Raising a lower bound with many small moment matrices: H₆⁻ on a cubic lattice with spacing 2.20 Å

H₆⁻, on the sites (0,0,2), (0,0,3), (0,1,0), (0,1,1), (0,1,2), (1,1,2) of a cubic lattice with spacing 2.20 Å. We keep all 7 electrons, in 6 atom-centred combinations of ROHF/STO-6G orbitals of the doublet. They are 1 = s(H1), 2 = s(H2), 3 = s(H3), 4 = s(H4), 5 = s(H5), 6 = s(H6).

Let a_p and b_p remove an up and a down electron from orbital p, and E_pq = a_p†a_q + b_p†b_q. Then H = Σ h_pq E_pq + ½ Σ (pq|rs) (E_pq E_rs − δ_qr E_ps) is defined by these rounded integrals, with h_pq = h_qp and (pq|rs) = (qp|rs) = (rs|pq). Any others are set to zero. That can drop small repulsion integrals, apart from their mean field, which we add to h. With that and the rounding, this H is only a model of the active space. Energies are in millihartree.
h11 = −1395, h22 = −1201, h33 = −1121, h44 = −1394, h55 = −1476, h66 = −1294, h12 = −37, h14 = −6, h15 = −37, h16 = −5, h24 = 1, h25 = −6, h26 = −1, h34 = −39, h35 = 4, h45 = −38, h46 = −6, h56 = −38
(11|11) = 781, (11|22) = 239, (11|33) = 108, (11|44) = 170, (11|55) = 239, (11|66) = 170, (22|22) = 778, (22|33) = 76, (22|44) = 107, (22|55) = 170, (22|66) = 139, (33|33) = 778, (33|44) = 239, (33|55) = 120, (33|66) = 107, (44|44) = 781, (44|55) = 240, (44|66) = 170, (55|55) = 784, (55|66) = 239, (66|66) = 778
(11|12) = −7, (11|15) = −6, (11|16) = −2, (22|12) = −5, (22|25) = −2, (33|34) = −5, (44|14) = −2, (44|34) = −6, (44|45) = −5, (55|15) = −6, (55|45) = −6, (55|56) = −6, (66|56) = −6

E₀ is the lowest energy of this finite-basis H for 7 electrons with total spin 1/2. ⟨H⟩ is linear in the moments γ_pq = ⟨E_pq⟩ and Γ(pq|rs) = ⟨E_pq E_rs⟩ − δ_qr γ_ps, the spin-free one- and two-electron reduced density matrices (RDMs). As H is real, we can take the state to be real, with γ_pq = γ_qp and Γ(pq|rs) = Γ(rs|pq) = Γ(qp|sr). Minimizing ⟨H⟩ over all values of the moments that meet a chosen set of necessary conditions is a semidefinite program, and gives a lower bound (the variational 2-RDM method, or bootstrap).

Our operators are the excitations E_pq, the triplet excitations M_pq = √6 b_p†a_q, the singlet pairs S_pq = b_q a_p + b_p a_q, the triplet pairs T_pq = √6 a_q a_p, the hole pairs S† and T†, and c_p = √2 a_p and c†. The square roots only clear fractions. Averaging a state over all directions of its spin leaves γ and Γ unchanged, so we always do so, for trial states too. Then γ and Γ determine the averages of our operators' products. Normal ordering gives
⟨E_pq†E_rs⟩ = δ_pr γ_qs + Γ(qp|rs)
⟨M_pq†M_rs⟩ = 3δ_pr γ_qs − Γ(qp|rs) − 2Γ(qs|rp)

The N-representability conditions that we impose are:
- Sum rules, two for the number of electrons and one for the total spin: Σ γ_pp = 7, Σ_r Γ(pq|rr) = 6γ_pq and Σ Γ(pq|qp) = −12.
- Box bounds: 0 ≤ γ_pp ≤ 2, 0 ≤ Γ(pp|qq) ≤ 4, and any other γ is within ±1 and Γ within ±2.
- ⟨A†A⟩ ≥ 0 for each single operator A above.
- The square O†O has ⟨O†O⟩ ≥ 0 for every real combination O of the operators in a chosen basis, so that their moment matrix ⟨A†B⟩ is positive semidefinite. It has a block for each type of operator, and the constant 1 counts as type E. Complete blocks give the P (S, T), Q (S†, T†) and G (E, M) conditions.

This H is small enough to diagonalize, so we do that first. To make a trial state, we take the main kets of the exact lowest state, and optimize and round their amplitudes. This trial state, which we don't normalize, gives an upper bound. In its kets, pq creates the singlet pair a_p†b_q† + a_q†b_p†, pp creates a_p†b_p†, and a lone p creates a_p†.
ψ = 10|12 34 55 6⟩ − 7|11 25 34 6⟩ − 7|12 35 44 6⟩ − 6|12 34 66 5⟩ + 5|12 33 45 6⟩ + 3|12 33 55 6⟩ + 3|15 22 34 6⟩ + 2|22 34 55 6⟩ + |11 23 44 6⟩ − |11 25 33 6⟩ − |11 25 44 6⟩ + |11 34 55 6⟩ + |11 34 66 2⟩ − |11 35 44 6⟩ − |12 33 66 5⟩ + |12 44 55 6⟩ + |12 44 66 3⟩ − |12 44 66 5⟩ + |22 33 45 6⟩ − |22 34 66 5⟩ − |22 35 44 6⟩
Its energy is U ≈ −5159.014, and its correlation energy, counted from the determinant of its most occupied natural orbitals, is 335. The orbitals hold 1.17, 1.04, 1.10, 1.17, 1.38 and 1.14 electrons. By the gap we mean U minus the lower bound, and by a gain or loss a rise or fall of the lower bound. We also solve with complete blocks beforehand, and use that bound and E₀ to judge our progress and decide when to stop.

We start with these operators in the basis:
Complete blocks: S, S†, T†
The bound is then −5429.9.

Small matrices are cheaper than large ones, so instead of enlarging that basis we now choose small sets of operators of one type, and require each set's own moment matrix to be positive semidefinite. Sets may overlap. A step can start a new set, extend one, or merge two, and its cost is the number of new entries below the diagonal. At each step we look for moves that would rule out the current minimizer, and shortlist them by cheap estimates that use ψ. We try each candidate by solving again, and keep the one that gains most for its cost. Those that we show or work through are picked afterwards: the best of each sort of move, and a random sample of the others. Choices are made before rounding, and ties or very near ties are broken arbitrarily. Gains, losses and computed bounds follow from the rounded gaps, so a very small gain or loss shows as zero. Moments, matrix entries, weights and other diagnostics are each rounded from unrounded values, so they can disagree in the last digits, or show as zero when small. Numbers are computed in floating point unless they are called proved. Proved bounds are rounded outwards, and the windows between them come from the printed numbers, as do percentages. By the minimizer we mean the optimal moments, taken near their analytic centre if they aren't unique.

Steps 1 to 6, showing only what we keep:
step | gap | choice | cost | gain
1 | 270.9 | start {E22, E44} | 1 | 30.3
2 | 240.6 | start {E33, E55} | 1 | 18.1
3 | 222.5 | add E11 to {E22, E44} | 2 | 20.3
4 | 202.2 | start {E44, E66} | 1 | 30.6
5 | 171.6 | add E55 to {E44, E66} | 2 | 23.1
6 | 148.5 | merge {E33, E55} and {E11, E22, E44} | 6 | 41.1

Step 7. The gap is 107.4. We try 20 candidates, and show 7.
The off-diagonal moments that lower the minimizer's energy most, relative to ψ, are γ45 = 0.49 (0.33 in ψ; coefficient −76 in ⟨H⟩, counting every term with this moment), γ15 = 0.42 (0.30 in ψ; coefficient −74 in ⟨H⟩) and γ12 = 0.37 (0.27 in ψ; coefficient −74 in ⟨H⟩).
candidate | a violated O | ⟨O†O⟩ | in ψ | cost | gain
merge {E44, E55, E66} and {E11, E22, E33, E44, E55} | E66 + 0.8 E55 − 0.6 E11 − 0.6 E22 − 0.6 E33 | −1.0 | 0.49 | 3 | 8.7
add the constant to {E44, E55, E66} | E66 + 0.8 E55 − 1.9 | −0.37 | 0.30 | 3 | 6.7
add E11 to {E44, E55, E66} | E11 − 0.7 E66 − 0.4 E55 | −0.22 | 0.36 | 3 | 2.2
add E33 to {E44, E55, E66} | E33 − E66 − 0.9 E55 + 0.7 E44 | −0.89 | 0.76 | 3 | 4.9
start {E61, E62, E63} | E62 − 0.9 E61 − 0.7 E63 | −1.2 | 0.81 | 3 | 0.4
start {M15, M45, M55} | M45 + 0.8 M15 + 0.6 M55 | −1.8 | 1.1 | 3 | 5.1
start {M45, M55, M65} | M45 + 0.5 M55 + 0.4 M65 | −0.58 | 1.1 | 3 | 1.6
We merge {E44, E55, E66} and {E11, E22, E33, E44, E55}.

The dual solution is a certificate: it writes ⟨H⟩ as the bound plus nonnegative terms, such as weighted squares. A term's slack is its value in ψ, so the slacks add up to the gap and show where the bound, or ψ, falls short. In a tight certificate, an operator's square can therefore have a large weight only if the operator nearly annihilates ψ. A certificate's split into squares isn't unique, so squares that we quote in different places can come from different splits.

Step 8. The gap is 98.7. We try 18 candidates, and show 7.
Slack in each block or other part of the certificate, leaving out any that rounds to zero: E 31, S 43, S† 13, T† 12.
The minimizer has Γ(24|52) = 0.07 (−0.15 in ψ; coefficient 0 in ⟨H⟩) and Γ(25|52) = −0.78 (−0.44 in ψ; coefficient 0 in ⟨H⟩). For A = E25, B = E24 and C = E26,
⟨A†A⟩ = γ55 + Γ(25|52) = 0.40
⟨A†B⟩ = γ45 + Γ(24|52) = 0.50, ⟨B†B⟩ = γ44 + Γ(24|42) = 0.30
⟨A†C⟩ = γ56 + Γ(25|62) = 0.39, ⟨B†C⟩ = γ46 + Γ(24|62) = −0.17, ⟨C†C⟩ = γ66 + Γ(26|62) = 0.26
So O = A − 0.9B − 0.8C has ⟨O†O⟩ = −1.0, against 1.2 in ψ.
candidate | a violated O | ⟨O†O⟩ | in ψ | cost | gain
add E51 to {E11, E22, E33, E44, E55, E66} | E55 − 0.9 E33 − 0.4 E51 | −0.19 | 0.35 | 6 | 2.6
add E53 to {E11, E22, E33, E44, E55, E66} | E66 − 0.9 E44 + 0.9 E55 − 0.8 E33 + 0.7 E53 | −0.31 | 0.78 | 6 | 4.1
start {E24, E25, E26} | E25 − 0.9 E24 − 0.8 E26 | −1.0 | 1.2 | 3 | 0.4
start {E31, E35} | E31 − 0.8 E35 | −0.25 | 0.84 | 1 | 0.1
start {M15, M45, M55} | M15 + M45 + 0.7 M55 | −1.4 | 1.3 | 3 | 2.8
start {M43, M45, M65} | M45 + 0.8 M43 + 0.5 M65 | −0.49 | 1.3 | 3 | 0.4
start {M51, M54, M56} | M51 + M54 + M56 | −2.4 | 3.4 | 3 | 2.6
We start {M15, M45, M55}.

Step 9. The gap is 95.9. We try 19 candidates, and show 7.
Terms with most slack, taking at most one from each block: the square of E33 + 0.66 E44 − 0.64 E55 − 0.47 E11 + … with weight 43 has 16; the square of S22 − 0.9 S12 − 0.82 S55 + 0.77 S11 + … with weight 7.5 has 14; the square of T56† + 0.2 T45† + 0.2 T16† + 0.14 T46† + … with weight 10 has 6.
candidate | a violated O | ⟨O†O⟩ | in ψ | cost | gain
add E56 to {E11, E22, E33, E44, E55, E66} | E55 − 0.9 E33 − 0.3 E56 | −0.087 | 0.41 | 6 | 1.6
add E65 to {E11, E22, E33, E44, E55, E66} | E66 − 0.6 E11 − 0.3 E44 − 0.2 E65 | −0.042 | 0.15 | 6 | 1.1
add M65 to {M15, M45, M55} | M65 + 0.9 M45 + 0.9 M55 + 0.8 M15 | −2.3 | 0.68 | 3 | 7.7
start {E32, E36} | E36 + 0.9 E32 | −0.31 | 0.87 | 1 | 0.0
start {E61, E62} | E61 − E62 | −0.34 | 0.72 | 1 | 0.1
start {M45, M55, M65} | M45 + M65 + 0.7 M55 | −0.72 | 1.7 | 3 | 0.8
start {M51, M54, M56} | M56 + 0.9 M51 + 0.9 M54 | −1.0 | 3.0 | 3 | 0.8
We add M65 to {M15, M45, M55}.

Step 10. The gap is 88.2. We try 19 candidates, and show 6.
The minimizer has Γ(11|25) = 0.35 (−0.16 in ψ; coefficient 0 in ⟨H⟩) and Γ(11|12) = 0.34 (0.14 in ψ; coefficient −14 in ⟨H⟩). For A = M21, B = M51 and C = M11,
⟨A†A⟩ = 3γ11 − 2Γ(11|22) − Γ(12|21) = 0.81
⟨A†B⟩ = −2Γ(11|25) − Γ(12|51) = −0.92, ⟨B†B⟩ = 3γ11 − 2Γ(11|55) − Γ(15|51) = 0.95
⟨A†C⟩ = −3Γ(11|12) = −1.02, ⟨B†C⟩ = −3Γ(11|15) = −1.00, ⟨C†C⟩ = 3γ11 − 3Γ(11|11) = 2.49
So O = A + 0.9B + 0.6C has ⟨O†O⟩ = −1.5, against 1.1 in ψ.
candidate | a violated O | ⟨O†O⟩ | in ψ | cost | gain
add E25 to {E11, E22, E33, E44, E55, E66} | E25 − 0.9 E11 + 0.8 E33 | −0.49 | 1.3 | 6 | 3.8
add E52 to {E11, E22, E33, E44, E55, E66} | E52 − 0.8 E11 + 0.8 E33 | −0.51 | 0.84 | 6 | 3.8
start {E11, E25, E33} | E25 − 0.9 E11 + 0.8 E33 | −0.49 | 1.3 | 3 | 0.3
start {E13, E23, E43} | E23 + 0.9 E13 − 0.2 E43 | −0.42 | 0.74 | 3 | 0.2
start {E61, E62} | E62 − 0.9 E61 | −0.28 | 0.65 | 1 | 0.1
start {M11, M21, M51} | M21 + 0.9 M51 + 0.6 M11 | −1.5 | 1.1 | 3 | 3.2
We start {M11, M21, M51}.

Step 11. The gap is 85.0. We try 18 candidates, and show 7.
The minimizer has Γ(45|64) = −0.67 (−0.13 in ψ; coefficient 0 in ⟨H⟩) and Γ(45|54) = 0.04 (−0.63 in ψ; coefficient 0 in ⟨H⟩). For A = M45, B = M43 and C = M46,
⟨A†A⟩ = 3γ55 − 2Γ(44|55) − Γ(45|54) = 1.05
⟨A†B⟩ = 3γ35 − Γ(34|45) − 2Γ(35|44) = −1.18, ⟨B†B⟩ = 3γ33 − 2Γ(33|44) − Γ(34|43) = 0.93
⟨A†C⟩ = 3γ56 − 2Γ(44|56) − Γ(45|64) = 0.76, ⟨B†C⟩ = 3γ36 − Γ(34|46) − 2Γ(36|44) = 0.36, ⟨C†C⟩ = 3γ66 − 2Γ(44|66) − Γ(46|64) = 0.80
So O = A + 0.9B − 0.8C has ⟨O†O⟩ = −1.5, against 1.6 in ψ.
candidate | a violated O | ⟨O†O⟩ | in ψ | cost | gain
add M25 to {M15, M45, M55, M65} | M55 + 0.9 M15 + 0.9 M45 + 0.9 M65 + 0.6 M25 | −0.53 | 1.4 | 4 | 0.4
add M22 to {M11, M21, M51} | M21 + 0.9 M11 + 0.7 M51 + 0.4 M22 | −0.38 | 0.82 | 3 | 0.9
start {M21, M43, M45} | M43 + M45 − 0.3 M21 | −0.49 | 1.0 | 3 | 0.3
start {M34, M64, M65} | M64 − 0.9 M65 − 0.6 M34 | −0.91 | 2.4 | 3 | 0.1
start {M43, M45, M46} | M45 + 0.9 M43 − 0.8 M46 | −1.5 | 1.6 | 3 | 1.0
start {M63, M64, M65} | M64 − 0.9 M65 − 0.3 M63 | −0.60 | 1.9 | 3 | 0.1
start {M64, M65} | M64 − M65 | −0.39 | 2.4 | 1 | 0.0
We start {M43, M45, M46}.

Step 12. The gap is 84.0. We try 19 candidates, and show 5.
candidate | a violated O | ⟨O†O⟩ | in ψ | cost | gain
add E12 to {E11, E22, E33, E44, E55, E66} | E11 − E66 − 0.5 E12 | −0.25 | 0.62 | 6 | 0.8
add E16 to {E11, E22, E33, E44, E55, E66} | E44 − E66 + 0.7 E16 | −0.27 | 0.58 | 6 | 0.3
add E53 to {E11, E22, E33, E44, E55, E66} | E66 − 0.8 E44 + 0.5 E53 | −0.12 | 0.44 | 6 | 2.4
add M35 to {M15, M45, M55, M65} | M55 + M65 + 0.7 M15 − 0.7 M35 + 0.7 M45 | −0.49 | 0.57 | 4 | 0.2
start {M42, M43, M45} | M43 + 0.9 M45 − 0.7 M42 | −0.74 | 1.6 | 3 | 0.2
We add E53 to {E11, E22, E33, E44, E55, E66}.

Step 13. The gap is 81.6. We try 18 candidates, and show 6.
The minimizer has γ55 = 1.21 (1.38 in ψ) and Γ(35|53) = 0.17 (−0.48 in ψ; coefficient 0 in ⟨H⟩). For A = M35, B = M55 and C = M65,
⟨A†A⟩ = 3γ55 − 2Γ(33|55) − Γ(35|53) = 0.33
⟨A†B⟩ = −3Γ(35|55) = 0.69, ⟨B†B⟩ = 3γ55 − 3Γ(55|55) = 2.28
⟨A†C⟩ = −Γ(35|56) − 2Γ(36|55) = 0.23, ⟨B†C⟩ = −3Γ(55|56) = −0.79, ⟨C†C⟩ = 3γ55 − 2Γ(55|66) − Γ(56|65) = 1.08
So O = A − 0.5B − 0.5C has ⟨O†O⟩ = −0.15, against 1.4 in ψ.
candidate | a violated O | ⟨O†O⟩ | in ψ | cost | gain
add E34 to {E11, E22, E33, E44, E53, E55, E66} | E66 − 0.8 E11 − 0.4 E34 | −0.21 | 0.50 | 7 | 2.0
add M35 to {M15, M45, M55, M65} | M35 − 0.6 M55 − 0.6 M65 − 0.3 M15 | −0.36 | 1.1 | 4 | 0.4
add M22 to {M11, M21, M51} | M21 + 0.9 M11 + 0.8 M51 + 0.4 M22 | −0.40 | 0.92 | 3 | 0.8
start {E52, E61, E62} | E61 − 0.9 E62 + 0.7 E52 | −0.69 | 1.0 | 3 | 0.0
start {M33, M53, M63} | M53 − 0.3 M33 + 0.3 M63 | −0.34 | 0.58 | 3 | 0.1
start {M34, M35} | M35 − 0.8 M34 | −0.89 | 0.66 | 1 | 0.5
We start {M34, M35}.

Step 14. The gap is 81.1. We try 19 candidates, and show 8.
candidate | a violated O | ⟨O†O⟩ | in ψ | cost | gain
add E35 to {E11, E22, E33, E44, E53, E55, E66} | E55 − 0.9 E33 − 0.5 E22 − 0.4 E35 + 0.3 E11 | −0.12 | 0.42 | 7 | 0.6
add E45 to {E11, E22, E33, E44, E53, E55, E66} | E33 − 0.8 E11 + 0.8 E44 − 0.8 E55 − 0.5 E45 | −0.23 | 0.37 | 7 | 1.1
add M25 to {M15, M45, M55, M65} | M55 + M65 + 0.9 M15 + 0.8 M45 + 0.6 M25 | −0.65 | 1.5 | 4 | 0.4
add M64 to {M15, M45, M55, M65} | M65 + 0.6 M45 + 0.6 M55 − 0.6 M64 + 0.5 M15 | −0.34 | 1.1 | 4 | 0.4
add M22 to {M11, M21, M51} | M21 + 0.9 M11 + 0.8 M51 + 0.4 M22 | −0.42 | 0.92 | 3 | 0.9
start {E25, E26} | E26 − 0.9 E25 | −0.34 | 1.0 | 1 | 0.0
start {E61, E62} | E61 − E62 | −0.37 | 0.72 | 1 | 0.0
start {M53, M54} | M53 − 0.7 M54 | −0.20 | 0.61 | 1 | 0.0
We add M22 to {M11, M21, M51}.

Step 15. The gap is 80.2. We try 19 candidates, and show 7.
Off the diagonal, the energy is lowered most by γ56 = 0.37 (0.25 in ψ; coefficient −76 in ⟨H⟩), γ12 = 0.38 (0.27 in ψ; coefficient −74 in ⟨H⟩) and γ45 = 0.40 (0.33 in ψ; coefficient −76 in ⟨H⟩).
candidate | a violated O | ⟨O†O⟩ | in ψ | cost | gain
add E43 to {E11, E22, E33, E44, E53, E55, E66} | E44 − 0.6 E66 − 0.4 E22 − 0.4 E43 − 0.4 E53 | −0.12 | 0.29 | 7 | 2.6
add E45 to {E11, E22, E33, E44, E53, E55, E66} | E33 − 0.8 E55 − 0.7 E11 + 0.7 E44 − 0.5 E45 | −0.18 | 0.34 | 7 | 1.0
add E56 to {E11, E22, E33, E44, E53, E55, E66} | E22 − 0.6 E55 − 0.5 E44 + 0.5 E56 | −0.21 | 0.22 | 7 | 0.3
add E65 to {E11, E22, E33, E44, E53, E55, E66} | E66 − 0.6 E11 − 0.6 E22 + 0.4 E33 − 0.4 E65 | −0.19 | 0.16 | 7 | 1.3
add M21 to {M34, M35} | M35 − 0.8 M34 − 0.5 M21 | −0.38 | 0.80 | 2 | 0.0
start {E25, E26} | E26 − 0.9 E25 | −0.26 | 1.0 | 1 | 0.0
start {E32, E61, E62} | E61 − E62 − 0.6 E32 | −0.52 | 0.92 | 3 | 0.0
We add E43 to {E11, E22, E33, E44, E53, E55, E66}.

Step 16. The gap is 77.6. We try 18 candidates, and show 7.
The minimizer has Γ(35|53) = 0.05 (−0.48 in ψ; coefficient 0 in ⟨H⟩), Γ(34|55) = 0.38 (0.50 in ψ; coefficient 0 in ⟨H⟩), Γ(35|54) = −0.64 (−0.44 in ψ; coefficient 0 in ⟨H⟩), γ33 = 1.16, γ34 = 0.42, γ44 = 1.19, Γ(33|55) = 1.54, Γ(44|55) = 1.28 and Γ(45|54) = −0.18. For O = M53 − 0.7 M54,
⟨O†O⟩ = [3γ33 − 2Γ(33|55) − Γ(35|53)] + 0.49[3γ44 − 2Γ(44|55) − Γ(45|54)] − 1.4[3γ34 − 2Γ(34|55) − Γ(35|54)] = 0.35 + 0.58 − 1.60 = −0.67, against 0.61 in ψ.
candidate | a violated O | ⟨O†O⟩ | in ψ | cost | gain
add E15 to {E11, E22, E33, E43, E44, E53, E55, E66} | E11 + 0.9 E22 − 0.8 E33 − 0.8 E44 − 0.6 E15 | −0.27 | 0.25 | 8 | 1.0
add E34 to {E11, E22, E33, E43, E44, E53, E55, E66} | E55 − 0.9 E33 − 0.4 E22 + 0.4 E34 | −0.13 | 0.47 | 8 | 3.0
start {E23, E25, E26} | E26 − 0.8 E25 + 0.6 E23 | −0.56 | 1.2 | 3 | 0.1
start {E61, E62} | E61 − E62 | −0.44 | 0.72 | 1 | 0.1
start {M44, M53, M63} | M53 + 0.4 M63 + 0.3 M44 | −0.34 | 0.57 | 3 | 0.1
start {M53, M54} | M53 − 0.7 M54 | −0.67 | 0.61 | 1 | 0.3
start {T34, T35, T36} | T34 − T35 + 0.7 T36 | −0.94 | 1.6 | 3 | 0.1
We add E34 to {E11, E22, E33, E43, E44, E53, E55, E66}.

We stop here, because our limited search finds no candidate that gains much for its cost, though a wider one might. We end with 5 sets and 52 entries, for which the bound is −5233.6 and the gap is 74.6:
set | loss if removed
E11, E22, E33, E34, E43, E44, E53, E55, E66 | 196.0
M15, M45, M55, M65 | 9.9
M43, M45, M46 | 0.1
M34, M35 | 0.3
M11, M21, M22, M51 | 3.9
Merging all the sets of each type would take 102 entries and leave a gap of 73.8.

Completing every block, which gives all of P, Q and G, would leave a gap of 51.2. Adding the T1 and T2 conditions as well, ⟨O†O + OO†⟩ ≥ 0 for every cubic O, would leave 9.82.

The sum-of-squares certificate for the conditions that we chose, rounded to rational numbers and verified in exact arithmetic, proves E₀ ≥ −5233.7. These are some of its main squares:
weight | operator | slack
104 | S44† + 0.16 S34† + 0.06 S45† + 0.03 S56† + … | 1
15 | S55 + 0.72 S66 − 0.58 S56 − 0.56 S45 + … | 7
11 | S22 + 0.95 S11 − 0.91 S12 − 0.28 S15 + … | 9
9.3 | S44 + 0.82 S33 − 0.78 S34 − 0.37 S66 + … | 6
4.9 | M55 + 0.93 M45 + 0.9 M65 + 0.81 M15 | 2
4.0 | M21 + 0.82 M11 + 0.71 M51 + 0.26 M22 | 3
To see why S44† and S34† go together, note that S44†|12 33 55 6⟩ = −S34†|12 34 55 6⟩. These kets have amplitudes 3 and 10 in ψ, so they cancel in S44† + 0.3 S34†. Its square averages to 0.021 in ψ, against 0.078 for S44† alone.

With the trial state, we have proved −5233.7 ≤ E₀ ≤ −5159.0, a window of 74.7, or 22% of ψ's correlation energy. Our earlier diagonalization gave E₀ ≈ −5165.7, so the lower bound is off by 68.0 and the upper by 6.7.